Delsarte–Yudin and Cohn–Woo three-point bounds for 48 particles on the sphere S⁴ with the Riesz repulsion 1/r²

N = 48 classical particles lie on the unit sphere in ℝ⁵, and r is the chord between two. The energy E sums 1/r² over all 1128 pairs, and E₀ is its minimum.

Bounds are rounded outwards (lower ones down, upper ones up) after allowing for numerical error, which can move even a round value. The percentages that pairs and triples leave or close come from the printed bounds.

With t = x·y = 1 − r²/2, a pair has f(t) = 1/(2 − 2t). The zonal polynomials of S⁴ are P₁ = t, P₂ = (5t² − 1)/4, P₃ = (7t³ − 3t)/4, P₄ = (21t⁴ − 14t² + 1)/8, P₅ = (33t⁵ − 30t³ + 5t)/8, P₆ = (429t⁶ − 495t⁴ + 135t² − 5)/64, … By the addition theorem, each structure factor S_k = 1 + (1/24) Σ_pairs P_k(t) is a sum of squares. For h = Σ c_k P_k,
E = 1152 c₀ − 24 h(1) + Σ_pairs (f − h) + 24 Σ_(k≥1) c_k S_k,
so E₀ ≥ 1152 c₀ − 24 h(1) if h ≤ f and c₁, c₂, … ≥ 0.

Where should h touch f? The uniform moments are ⟨t^j⟩ = 0, 1/5, 0, 3/35, 0, 1/21, … If S₁ to S_m vanished, a particle's 47 partners would have Σ t^j = 48⟨t^j⟩ − 1 = −1, 43/5, −1, 109/35, −1, 9/7, … up to j = m. Rule m, the Gauss or Radau quadrature for these sums, puts w partners at each root t of a polynomial. As f's derivatives are nonnegative, its Hermite interpolant there is an h ≤ f. Each has c_k ≥ 0, and proves E₀ ≥ 24 Σ w f. The last column is the rule's own 1 + Σ w P_(m+1)(t), which no real configuration can make negative. All entries are calculated from the unrounded t and w.
m | polynomial | t (w) | f(t) | lower bound | S_(m+1)
1 | 47t + 1 | −0.021 (47) | 0.4896 | 552 | −11
2 | (t + 1)(115t − 19) | −1 (7.52), 0.165 (39.48) | 0.2500, 0.5990 | 612.6 | −11
3 | 105t² + 10t − 19 | −0.476 (22.05), 0.380 (24.95) | 0.3388, 0.8070 | 662.4 | −3.8
4 | (t + 1)(133t² − 18t − 19) | −1 (2.04), −0.316 (25.09), 0.452 (19.87) | 0.2500, 0.3799, 0.9118 | 675.79 | −3.1
5 | 98t³ + 35t² − 32t − 5 | −5/7 (8.07), −1/7 (22.87), 1/2 (16.06) | 0.2917, 0.4375, 1.000 | 682.09 | 0.25
At m = 6 the rule needs w = −0.32 at t = −1. Rule 5 has S₇ = 4.0, S₈ = 1.8, S₉ = −1.3, S₁₀ = 0.82, S₁₁ = 1.4. Imposing S_k ≥ 0 up to k = 20 gives 682.66.

For an explicit h of degree 5, round the nodes to −0.7, −0.7, −0.1, −0.1, 0.5, 0.5 (doubled where h is tangent). Calculated unrounded and shown to 5 decimals, f's divided differences are
order 0: 0.29412, 0.29412, 0.45455, 0.45455, 1, 1
order 1: 0.17301, 0.26738, 0.41322, 0.90909, 2
order 2: 0.15728, 0.24307, 0.82645, 1.81818
order 3: 0.14298, 0.48614, 1.65289
order 4: 0.28597, 0.97229
order 5: 0.57194
h = 0.29412 + 0.17301(t + 0.7) + 0.15728(t + 0.7)² + 0.14298(t + 0.7)²(t + 0.1) + 0.28597(t + 0.7)²(t + 0.1)² + 0.57194(t + 0.7)²(t + 0.1)²(t − 0.5)
= 0.4993 + 0.48609t + 0.43581t² + 0.58909t³ + 0.9151t⁴ + 0.57194t⁵
= 0.6649 + 0.87473 P₁ + 0.8367 P₂ + 0.63373 P₃ + 0.34861 P₄ + 0.13865 P₅.
Here f − h = (t + 0.7)²(t + 0.1)²(t − 0.5)² f⁽⁶⁾(ξ)/720 ≥ 0, h(1) = 3.4973 and E₀ ≥ 682.0.

Could real particles follow rule 5? Call its shells A, B, C. The polynomials ℓ_a = Σ ℓ_ak P_k that are 1 on shell a and 0 on the others are 0.1853 − 0.5147 P₁ + 1.1529 P₂, 0.4278 − 0.5833 P₁ − 2.1778 P₂, 0.3869 + 1.098 P₁ + 1.0248 P₂. Sums of their products would be uniform averages, so a pair in shell c, at t, would carry 48 Σ ℓ_ak ℓ_bk P_k(t)/n_k − ℓ_a(1)δ_bc − ℓ_b(1)δ_ac triangles with the other sides a and b, where n_k = 1, 5, 14 counts harmonics. The table uses the unrounded t and ℓ, and takes each triangle on one of its sides.
ab on c | Gram determinant | count
AA on A | −1.259 | −0.048
AB on A | −0.187 | 0.741
AC on A | 0.24 | 6.378
BB on A | 0.42 | 12.756
BC on A | 0.321 | 9.37
CC on A | −0.367 | 0.315
BB on B | 0.933 | 9.333
BC on B | 0.73 | 8.031
CC on B | 0.408 | 4.724
CC on C | 0.5 | 8.179
The count is negative for AA on A. The count is positive, although a negative determinant forbids the triangle, for AB on A and CC on A.

For three distinct particles x, y, z let u = x·y, v = x·z, p = y·z − uv and q = (1 − u²)(1 − v²). The zonal polynomials of the azimuths about x become Q₀ = 1, Q₁ = p, Q₂ = (4p² − q)/3, Q₃ = 2p³ − pq, Q₄ = (16p⁴ − 12p²q + q²)/5, Q₅ = (16p⁵ − 16p³q + 3pq²)/3, … Averaged over triples, M_k[i, j] = 46⟨u^i v^j Q_k⟩ + ⟨u^(i+j) (1 − u²)^k⟩ is positive semidefinite, by the same addition theorem, and the Gram determinant requires q ≥ p². A semidefinite program adds this up to total degree D, and interval arithmetic verifies its bound.
D | moments | nearest shells t (w) with w > 0.06, uncertified | lower bound | seconds
10 | 66 | −0.76 (5.4), −0.43 (7.5), −0.08 (18.7), 0.51 (15.4) | no gain | 0.8
12 | 101 | −0.76 (5.6), −0.41 (7.4), −0.19 (1.7), −0.07 (17), 0.51 (15.3) | 682.69 | 2.3
14 | 146 | …, −0.28 (4.9), −0.06 (15.7), 0.24 (0.5), 0.51 (15), 0.59 (0.1) | 682.79 | 3.5
16 | 203 | …, −0.41 (6.6), −0.15 (12.2), 0.02 (7.1), 0.26 (0.5), 0.51 (14.8) | 682.95 | 41

The best of 1000 numerical descents has, numerically, 13 kinds of site, with t from −0.956 to 0.635. Its verified energy gives 682.95 ≤ E₀ ≤ 684.26. Random positions average 846.0, so the correlation energy (the amount that the upper bound saves) is 161.7. Pairs alone leave 0.99% of the correlation energy. Triples close 0% of that at D = 10, 1.9% at D = 12, 8.1% at D = 14 and 18.1% at D = 16, leaving 0.81%.

At D = 16 the gain over pairs (uncertified) falls to 94% without q ≥ p², 93% without M₀, 27% without M₁, 33% without M₂, 32% without M₃, 69% without M₄ and 52% without M₅. These tests don't cover the other constraints. S₁ to S₉ are 0, 0, 0, 0.0035, 0, 0.75, 3.2, 1.4, 0.13 in the relaxed optimum (where 0 means under 10⁻⁴) and 8.9×10⁻⁸, 0.00080, 0.00077, 0.013, 0.021, 1.2, 2.6, 1.3, 0.47 in the trial. On the trial, the certificate's slack comes from penalized triangles (29%), M₅ (22%), M₂ (14%), M₄ (13%), M₃ (8%), M₆ (6%) and smaller terms (8%). No pair's slack can exceed the gap, so interval bounds on it show that a ground state has every r ≥ 0.38.